The anatomy of a DQG certificate for triplet isocyanocarbene (HCNC), (8e, 8o)

The model geometry, chosen for the triplet, is planar Cs, with these bond lengths in Å: C1–N 1.28; C2–N 1.21; C1–H 1.07. Angles: C1–N–C2 180°, H–C1–N 137°. H is the Coulomb Hamiltonian of 8 electrons in the 8 natural orbitals of a ³A″ CASSCF/STO-3G solution, with 6 inner orbitals (6 a′) kept full. This finite model is defined by its integrals in double precision, and its lower bounds say nothing about the continuum.

Orbitals (Cs labels; main atomic weights):
1 (a′): σ(C2–N); C2 2p 49%, N 2p 29%
2 (a′): in-plane π(C–N); N 2p 66%, C2 2p 24%
3 (a″): π(C–N); N 2p 65%, C2 2p 23%
4 (a′): on C1; C1 2p 68%, C1 2s 17%
5 (a″): nonbonding π; C1 2p 78%, C2 2p 21%
6 (a″): π*(C2–N); C2 2p 56%, N 2p 34%
7 (a′): in-plane π*(C2–N); C2 2p 64%, N 2p 31%
8 (a′): σ*(C2–N); C2 2p 41%, N 2s 29%

The determinant Φ with occupations |22211000⟩ and unpaired spins up lies at −128.9343 hartree. E is H's lowest triplet eigenvalue, in millihartree (mEh) from there, and −E will be called the correlation energy. Which spin and symmetry blocks of the D, Q and G conditions carry the lower bound, and which squares hold its slack?

Energy bounds are rounded outwards (lower ones down, upper ones up). The gaps and percentages that follow come from the printed numbers, except the channels' shares in Φ and Ψ, which are rounded to add up to 100%.

⟨H⟩ is linear in the one- and two-electron density matrices (the moments), so its minimum under conditions that every state obeys is a lower bound, here certified in interval arithmetic. The minimizing moments are called the optimum. With annihilators a, occupations n = a†a and their total N, ⟨B†B⟩ ≥ 0 for any linear combination B of monomials aa (D), a†a† (Q) or a†a (G). For aaa (T1) or a†aa (T2), the three-electron terms cancel in ⟨B†B + BB†⟩ ≥ 0. T2′ is ⟨B†B + CC†⟩ ≥ 0, where C is of type a†aa and B adds single annihilators to it. The moments are averaged over the triplet (Φ's and Ψ's below, too), and obey the sum rules ⟨S²⟩ = 2 and ⟨X(N − 8)⟩ = 0 for X = 1 or a†a. So the 8 electrons form 9 singlet and 19 triplet pairs, as do the 8 holes. The singlet operators are P(p,q) = (a_p↑a_q↓ + a_q↑a_p↓)/√2, P(p,p) = a_p↑a_p↓ and C(p,q) = (a†_p↑a_q↑ + a†_p↓a_q↓)/√2, and the triplets are represented by R(p,q) = a_p↑a_q↑ and M(p,q) = a†_p↑a_q↓. Each condition thus splits into a singlet and a triplet channel, which are matrices with a row for each operator.

Full CI (1,192 ³A″ functions) gives a state Ψ with the leading weights |22211000⟩ 0.909, |22111100⟩ 0.018, |21111110⟩ 0.012, |21211010⟩ 0.0097, |20211020⟩ 0.0091, |22011200⟩ 0.0090 and occupations 1.982, 1.941, 1.937, 0.998, 0.992, 0.071, 0.061, 0.018. Ψ proves E ≤ −123.10 and is numerically exact, so a lower bound's gap to that is its own slack. DQG gives E ≥ −149.9 in 0.3 s, a gap of 26.8 mEh, or 22% of the correlation energy.

The multipliers found write H − L = Σ w B†B, with L the bound and w ≥ 0 in mEh, up to the sum rules and the spin average. So in Φ the squares add up to −L = 149.9 mEh. These are the largest, with the leading terms of each normalized B (all such details are uncertified).
block | terms of B that annihilate Φ | its other terms | w | ⟨B†B⟩ in Φ | product
G singlet A′ | 0.65 C(1,8) − 0.29 C(2,7) + 0.29 C(5,6) + … | 0.17 C(4,4) − 0.15 C(1,1) + 0.13 C(6,5) − 0.13 C(7,2) + 0.12 C(5,5) + … | 1444 | 0.056 | 80.9
G singlet A′ | 0.46 C(1,8) + 0.29 C(2,4) + 0.29 C(3,5) + … | −0.42 C(4,4) − 0.36 C(5,5) + 0.18 C(1,1) + 0.11 C(2,2) + 0.10 C(3,3) + … | 1025 | 0.026 | 26.7
G triplet A′ | 0.64 M(1,8) + 0.39 M(3,6) − 0.39 M(2,7) + … | 0.07 M(7,2) − 0.07 M(6,3) + 0.06 M(5,5) − 0.05 M(8,1) + 0.04 M(4,4) + … | 563 | 0.017 | 9.57
G singlet A′ | 0.57 C(1,8) − 0.52 C(3,6) + 0.49 C(2,7) + … | 0.12 C(4,4) + 0.11 C(5,5) − 0.09 C(6,3) + 0.09 C(7,2) − 0.07 C(1,1) + … | 450 | 0.019 | 8.55
That is 84% of the sum.

In Ψ they add up to the gap, and the bound would be exact if every B annihilated Ψ. These are the largest there.
block | terms of B that annihilate Φ | its other terms | w | ⟨B†B⟩ in Ψ | product
G singlet A′ | 0.46 C(1,8) + 0.29 C(2,4) + 0.29 C(3,5) + … | −0.42 C(4,4) − 0.36 C(5,5) + 0.18 C(1,1) + 0.11 C(2,2) + 0.10 C(3,3) + … | 1025 | 0.0033 | 3.38
G singlet A′ | 0.65 C(1,8) − 0.29 C(2,7) + 0.29 C(5,6) + … | 0.17 C(4,4) − 0.15 C(1,1) + 0.13 C(6,5) − 0.13 C(7,2) + 0.12 C(5,5) + … | 1444 | 0.0017 | 2.45
D triplet A′ | 0.92 R(1,8) − 0.29 R(2,7) + 0.24 R(3,6) + … | none above 0.01 | 987 | 0.0015 | 1.48
G singlet A′ | 0.57 C(1,8) − 0.52 C(3,6) + 0.49 C(2,7) + … | 0.12 C(4,4) + 0.11 C(5,5) − 0.09 C(6,3) + 0.09 C(7,2) − 0.07 C(1,1) + … | 450 | 0.0029 | 1.31
That is 32% of the sum.

Each channel's share of those two sums, over all its squares before rounding, and the bound without it:
channel | rows | in Φ | in Ψ | E ≥ without it | factor on the gap
D singlet | 36 | 5% | 13% | −156.3 | ×1.24
D triplet | 28 | < 1% | 6% | −151.0 | ×1.04
Q singlet | 36 | 4% | 9% | −156.1 | ×1.23
Q triplet | 28 | < 1% | 2% | −150.0 | ×1.00
G singlet | 64 | 80% | 57% | −1008 | ×33.0
G triplet | 64 | 11% | 13% | −158.0 | ×1.30

Without the G singlet, the optimum violates G, for example on orbitals 1 [σ(C2–N)] and 4 [on C1]. Take B₁ = a†₁↑a₄↑ and B₂ = a†₁↓a₄↓.
rounded mean of | Ψ | optimum
B₁†B₁ = (1−n₁↑)n₄↑ = n₄↑ − n₁↑n₄↑ | 0.004 | −0.012
B₂†B₂ = (1−n₁↓)n₄↓ = n₄↓ − n₁↓n₄↓ | 0.004 | −0.012
B₁†B₂ = a†₄↑a₁↑a†₁↓a₄↓ = −a†₁↓a†₄↑a₄↓a₁↑ | 0.000 | −0.034
The last column's −0.012 for B₁ is already impossible, and the cross term makes it worse. For B = B₁ + B₂, ⟨B†B⟩ = −0.012 − 0.012 − 2×0.034 = −0.092, against 0.008 in Ψ.

Without the G triplet, the optimum violates G, for example on orbitals 1 [σ(C2–N)] and 8 [σ*(C2–N)]. Take B₁ = a†₁↑a₁↓ and B₂ = a†₈↑a₈↓.
rounded mean of | Ψ | optimum
B₁†B₁ = (1−n₁↑)n₁↓ = n₁↓ − n₁↑n₁↓ | 0.006 | 0.004
B₂†B₂ = (1−n₈↑)n₈↓ = n₈↓ − n₈↑n₈↓ | 0.006 | 0.003
B₁†B₂ = a†₁↓a₁↑a†₈↑a₈↓ = a†₁↓a†₈↑a₈↓a₁↑ | −0.005 | −0.008
In the last column the cross term's size exceeds the Cauchy–Schwarz limit √(0.004×0.003) = 0.003. For B = B₁ + B₂, ⟨B†B⟩ = 0.004 + 0.003 − 2×0.008 = −0.009, against 0.002 in Ψ.

Without the D singlet, the optimum violates D, for example on orbitals 5 [nonbonding π] and 8 [σ*(C2–N)]. Take B₁ = a₈↓a₈↑ and B₂ = a₅↓a₅↑.
rounded mean of | Ψ | optimum
B₁†B₁ = n₈↑n₈↓ | 0.003 | 0.005
B₂†B₂ = n₅↑n₅↓ | 0.003 | 0.001
B₁†B₂ = a†₈↑a†₈↓a₅↓a₅↑ | 0.000 | −0.033
In the last column the cross term's size exceeds the Cauchy–Schwarz limit √(0.005×0.001) = 0.002. For B = B₁ + B₂, ⟨B†B⟩ = 0.005 + 0.001 − 2×0.033 = −0.060, against 0.006 in Ψ.

Without the Q singlet, the optimum violates Q, for example on orbitals 2 [in-plane π(C–N)] and 4 [on C1]. Take B₁ = a†₂↑a†₂↓ and B₂ = a†₄↑a†₄↓.
rounded mean of | Ψ | optimum
B₁†B₁ = (1−n₂↑)(1−n₂↓) = 1 − n₂↑ − n₂↓ + n₂↑n₂↓ | 0.011 | 0.016
B₂†B₂ = (1−n₄↑)(1−n₄↓) = 1 − n₄↑ − n₄↓ + n₄↑n₄↓ | 0.007 | −0.004
B₁†B₂ = a₂↓a₂↑a†₄↑a†₄↓ = a†₄↑a†₄↓a₂↓a₂↑ | 0.000 | −0.043
The last column's −0.004 for B₂ is already impossible, and the cross term makes it worse. For B = B₁ + B₂, ⟨B†B⟩ = 0.016 − 0.004 − 2×0.043 = −0.074, against 0.018 in Ψ.

Without the D triplet, the optimum violates D, for example on orbitals 1 [σ(C2–N)] and 8 [σ*(C2–N)]. For B = a₈↑a₁↑, B†B = n₁↑n₈↑ has the mean 0.0011 in Ψ, but −0.0011 in that optimum.

Dropping a single symmetry block of G gives these lower bounds, and factors on the gap.
symmetry | rows | singlet | triplet
A′ | 34 | −1004 (×32.9) | −158.0 (×1.30)
A″ | 30 | −160.2 (×1.38) | −150.1 (×1.01)

Adding three-index channels to DQG, one at a time:
added | rows | E ≥ | gap closed | seconds
T1 doublet | 168 | −136.82 | 49% | 0.7
T1 quartet | 56 | −145.5 | 16% | 0.4
T2′ doublet | 520 | −125.73 | 90% | 4.1
T2′ quartet | 224 | −142.01 | 29% | 0.7
all four | 968 | −125.72 | 90% | 5.0